Effective mass along ∇y from the ground state's density, in a rectangular lattice with plane group pg

In the infinite continuum, H = −∇² + (∇²√ρ)/√ρ has ground state √ρ, where

ρ = 1 + 0.25 C₁ + 0.35 C₂ − 0.6 C₃
C₁ = cos x
C₂ = sin x sin y
C₃ = cos x sin 2y

The coordinates are the phases of the reciprocal basis vectors, in which ∇² = ∂x² + 0.5∂y². For small k along ∇y the lowest band is φ|k|². Bound φ = m/m*, which is also a mean-field condensate's superfluid fraction at this density.

Bounds are rounded outwards (lower ones down, upper ones up). Percentages come from the printed numbers.

For periodic u, the state √ρ exp(iκ(y + u)) has energy κ²J, where J = ⟨ρ|∇(y + u)|²⟩ is a mean over the cell. The best u is exact to order κ², so φ = min J/0.5. Subdividing the cell proves 0.11 ≤ ρ ≤ 1.89, so φ ≥ 0.11. By Cauchy–Schwarz, any conserved current also gives a lower bound. A uniform one gives φ ≥ 1/⟨1/ρ⟩ ≥ 0.77, and straight streamlines (Leggett) the mean of each line's harmonic mean, φ ≥ 0.85. At fixed y, ρ averages to 1, so no u(y) improves on φ ≤ 1.

Any u has a residual r = ∇·ρ∇(y + u), and correcting it would lower J by exactly ⟨r (−∇·ρ∇)⁻¹ r⟩. Replacing ρ there by its extremes puts the minimum between J − R/0.11 and J − R/1.89, where R = ⟨r (−∇²)⁻¹ r⟩. These eleven waves are needed, with −∇²f = tf:

wave | t | mean square
f₁ = sin x cos y | 1.5 | 1/4
f₂ = cos x cos 2y | 3 | 1/4
f₃ = cos 2y | 2 | 1/2
f₄ = sin 2y | 2 | 1/2
f₅ = sin 2x sin y | 4.5 | 1/4
f₆ = sin 2x cos y | 4.5 | 1/4
f₇ = cos 2x cos 2y | 6 | 1/4
f₈ = cos 2x sin 2y | 6 | 1/4
f₉ = sin 4y | 8 | 1/2
f₁₀ = sin 2x sin 3y | 8.5 | 1/4
f₁₁ = cos 2x sin 4y | 12 | 1/4

∇y·∇C₁ = 0, ∇y·∇C₂ = 0.5 f₁ and ∇y·∇C₃ = f₂. So u = 0 has r = 0.175 f₁ − 0.6 f₂ and R = 0.175²×(1/4)/1.5 + 0.6²×(1/4)/3 ≈ 0.03510, giving 0.361 ≤ φ ≤ 0.963, which gains nothing from below. Next vary u in f₁ and f₂.

−∇·(C₁∇f₁) = (5/4) f₆
−∇·(C₂∇f₁) = (1/4) f₄ − (3/4) f₈
−∇·(C₃∇f₁) = (3/8) f₅ + (7/8) f₁₀
−∇·(C₁∇f₂) = f₃ + 2 f₇
−∇·(C₂∇f₂) = −(3/4) f₅ + (5/4) f₁₀
−∇·(C₃∇f₂) = f₉ + (3/2) f₁₁

With coefficients c₁ and c₂, J = 0.5 − 0.0875 c₁ + 0.3 c₂ + 0.375 c₁² + 0.75 c₂². Near its minimum, u = 0.12 f₁ − 0.2 f₂ has J ≈ 0.4649 and
r = −0.005 f₁ + 0.05 f₃ − 0.0105 f₄ − 0.0255 f₅ − 0.0375 f₆ + 0.1 f₇ + 0.0315 f₈ − 0.12 f₉ + 0.1505 f₁₀ − 0.18 f₁₁.
Then R ≈ 0.00347 (its largest parts being 26% from f₉, 19% from f₁₁ and 19% from f₁₀), so 0.866 ≤ φ ≤ 0.927. The best u has the symmetry of ∇y·∇ρ, and all such waves up to a cutoff give:

symmetrized waves in u | J/0.5 ≤ | φ ≥ | φ ≤ | width/(1 − φ) | time
7 with t ≤ 3 | 0.929 | 0.875 | 0.926 | 64% | 0.9 ms
18 with t ≤ 8.5 | 0.924 | 0.901 | 0.923 | 27% | 0.9 ms
42 with t ≤ 18 | 0.9209 | 0.9151 | 0.9205 | 6.7% | 1 ms
94 with t ≤ 41.5 | 0.91978 | 0.91941 | 0.91976 | 0.44% | 1 ms
209 with t ≤ 96 | 0.919695 | 0.919672 | 0.919694 | 0.027% | 4 ms
421 with t ≤ 192 | 0.91968926 | 0.91968870 | 0.91968923 | 0.00066% | 9 ms

So 1.08732381 ≤ m*/m ≤ 1.08732444. Second order in ρ − 1 gives 1 − 0.03510/0.5, which is provably too high, by about 13% of 1 − φ. Along ∇x, φ lies in [0.9055, 0.9056], so that direction is heavier.

Changing the modulation gives:

ρ | second order | certified φ
1 + 0.125 C₁ + 0.175 C₂ − 0.3 C₃ | 0.9824 | [0.9819, 0.9820]
1 + 0.35 C₂ − 0.6 C₃ | 0.9298 | [0.9242, 0.9243]
1 + 0.25 C₁ − 0.6 C₃ | 0.9400 | [0.9326, 0.9327]
1 + 0.25 C₁ + 0.35 C₂ | 0.9898 | [0.9894, 0.9895]